The best order of 8 unequal line charges in a linear harmonic trap

8 classical particles move on the x axis: 4 of kind A (charge q = 2, trap energy x²), 3 of kind B (charge q = 3, trap energy 1.5x²) and 1 of kind C (charge q = 4, trap energy 2x²). A pair at distance r adds −qq′ ln r. Find the order in the ground state, and enclose its energy E₀.

Bounds, including the cost of other orders, are rounded outwards (lower ones down, upper ones up), and the closest rival's energy down and its slack up. Percentages come from the printed bounds.

Clusters first. Write each trap energy as kx²/2. The k total 21, so Lagrange's identity bounds the trap energy below by Σ_pairs kk′r²/42, and each pair can be minimized alone.
pair | number | energy | best r | minimum
AA | 6 | (2/21)r² − 4 ln r | 4.583 | −4.0890
AB | 12 | (1/7)r² − 6 ln r | 4.583 | −6.1336
AC | 4 | (4/21)r² − 8 ln r | 4.583 | −8.1781
BB | 3 | (3/14)r² − 9 ln r | 4.583 | −9.2004
BC | 3 | (2/7)r² − 12 ln r | 4.583 | −12.2671
So E₀ ≥ −195.26. The sum of a triple's three such pair energies has the minimum (certified as below) AAA −10.881 (×4), ABA −14.652 (×18), ACA −18.518 (×6), ABB −19.169 (×12), ACB −23.941 (×12), BBB −24.482 (×1), BCB −30.109 (×3). Each pair lies in 6 triples, and dividing the total by 6 gives E₀ ≥ −175.09. The 70 clusters of 4, divided by 15, give −161.70. The 56 clusters of 5, divided by 20, give −152.28.

In a fixed order each pair energy is convex in x′ − x, so it lies above its tangent at trial positions, a constant force qq′/r. The particles then decouple. With G the net force on one from the others, minimizing kx²/2 − Gx gives E ≥ E_trial − Σ (kx − G)²/(2k) for that whole order. Take AABBCBAA at −4.98, −3.69, −2.36, −0.91, 0.7, 2.34, 3.68, 4.97. For each later particle, a row gives the distance, the pair energy and the force on that particle.
A₁ | 1.29, −1.01857, 3.101 | 2.62, −5.77905, 2.29 | 4.07, −8.42186, 1.474 | 5.68, −13.89561, 1.408 | 7.32, −11.94366, 0.82 | 8.66, −8.63486, 0.462 | 9.95, −9.19029, 0.402
A₂ | 1.33, −1.71107, 4.511 | 2.78, −6.13471, 2.158 | 4.39, −11.83463, 1.822 | 6.03, −10.78048, 0.995 | 7.37, −7.98967, 0.543 | 8.66, −8.63486, 0.462
B₃ | 1.45, −3.34407, 6.207 | 3.06, −13.42098, 3.922 | 4.7, −13.92806, 1.915 | 6.04, −10.79042, 0.993 | 7.33, −11.95185, 0.819
B₄ | 1.61, −5.71481, 7.453 | 3.25, −10.60789, 2.769 | 4.59, −9.14328, 1.307 | 5.88, −10.62934, 1.02
C₅ | 1.64, −5.93635, 7.317 | 2.98, −8.73539, 2.685 | 4.27, −11.61291, 1.874
B₆ | 1.34, −1.75602, 4.478 | 2.63, −5.8019, 2.281
A₇ | 1.29, −1.01857, 3.101
particle | G | kx | slack
A₁ | −9.957 | −9.96 | 2.3×10⁻⁶
A₂ | −7.39 | −7.38 | 2.5×10⁻⁵
B₃ | −7.055 | −7.08 | 0.00010
B₄ | −2.71 | −2.73 | 6.7×10⁻⁵
C₅ | 2.729 | 2.8 | 0.00063
B₆ | 7.057 | 7.02 | 0.00023
A₇ | 7.367 | 7.36 | 1.2×10⁻⁵
A₈ | 9.959 | 9.94 | 9.0×10⁻⁵
The rows' pair energies sum to −58.8839 − 47.08542 − 53.43538 − 36.09532 − 26.28465 − 7.55792 − 1.01857, and the trap adds 95.44975. The minimum for AABBCBAA is therefore in [−134.9126, −134.9114].

trial for AABBCBAA | lower | upper | gap/(Σ_pairs qq′)
equal spacing 1.4 from −4.9, matched to the equilibrium | −137.4 | −133.9 | 1.8%
equilibrium rounded to 0.1 | −135.05 | −134.88 | 0.089%
equilibrium rounded to 0.01 | −134.9126 | −134.9114 | 0.00063%
equilibrium rounded to 0.001 | −134.911694 | −134.911665 | 1.5×10⁻⁵%
Here Σ_pairs qq′ = 191. Measured from the final upper bound, the cluster bounds leave 32%, 21%, 14% and 9.1%.

The closest rival, AABBBCAA, taken at −4.98, −3.69, −2.36, −0.92, 0.49, 2.12, 3.66, 4.96, has the unbalanced forces 0.002, −0.016, −0.021, −0.007, 0.006, −0.0001, 0.005, 0.021, so it can't go below its energy less its slack, −134.8334 − 0.0003 = −134.8337. Certifying all 140 orders (up to reflection) at their equilibria, in interval arithmetic, took 0.3 s. The table has the lowest 14 and the highest two.
rank | order | spacings | E, at least
1 | AABBCBAA | 1.29, 1.33, 1.45, 1.61, 1.65, 1.34, 1.29 | −134.911671
2 | AABBBCAA | 1.29, 1.33, 1.44, 1.41, 1.63, 1.54, 1.30 | −134.8335
3 | AAABCBBA | 1.28, 1.11, 1.24, 1.60, 1.63, 1.53, 1.54 | −134.8211
4 | AABBCABA | 1.29, 1.33, 1.45, 1.60, 1.42, 1.31, 1.53 | −134.8150
5 | AAACBBBA | 1.28, 1.12, 1.44, 1.60, 1.43, 1.52, 1.54 | −134.812
6 | AABCBABA | 1.29, 1.34, 1.64, 1.60, 1.23, 1.30, 1.53 | −134.803
7 | AABACBBA | 1.29, 1.33, 1.23, 1.39, 1.62, 1.53, 1.54 | −134.787
8 | AABCABBA | 1.29, 1.34, 1.64, 1.38, 1.22, 1.52, 1.54 | −134.772
9 | AAABBCBA | 1.28, 1.11, 1.24, 1.41, 1.62, 1.74, 1.55 | −134.758
10 | AACBBABA | 1.30, 1.54, 1.63, 1.41, 1.22, 1.30, 1.53 | −134.723
11 | AABBACBA | 1.29, 1.33, 1.43, 1.20, 1.40, 1.73, 1.55 | −134.714
12 | AABABCBA | 1.29, 1.32, 1.22, 1.20, 1.61, 1.74, 1.55 | −134.711
13 | ABABCABA | 1.53, 1.30, 1.23, 1.59, 1.42, 1.31, 1.53 | −134.706
14 | AACABBBA | 1.30, 1.53, 1.41, 1.20, 1.42, 1.52, 1.54 | −134.694
139 | BBBAAAAC | 1.69, 1.47, 1.18, 0.97, 0.98, 1.04, 1.58 | −133.42
140 | BBAAAABC | 1.68, 1.24, 0.98, 0.96, 0.98, 1.22, 1.83 | −133.33
The first equilibrium's energy is at most −134.911670. So −134.911671 ≤ E₀ ≤ −134.911670, and the ground state is AABBCBAA. Any inequivalent order costs at least 0.078 more, about 0.041% of Σ_pairs qq′.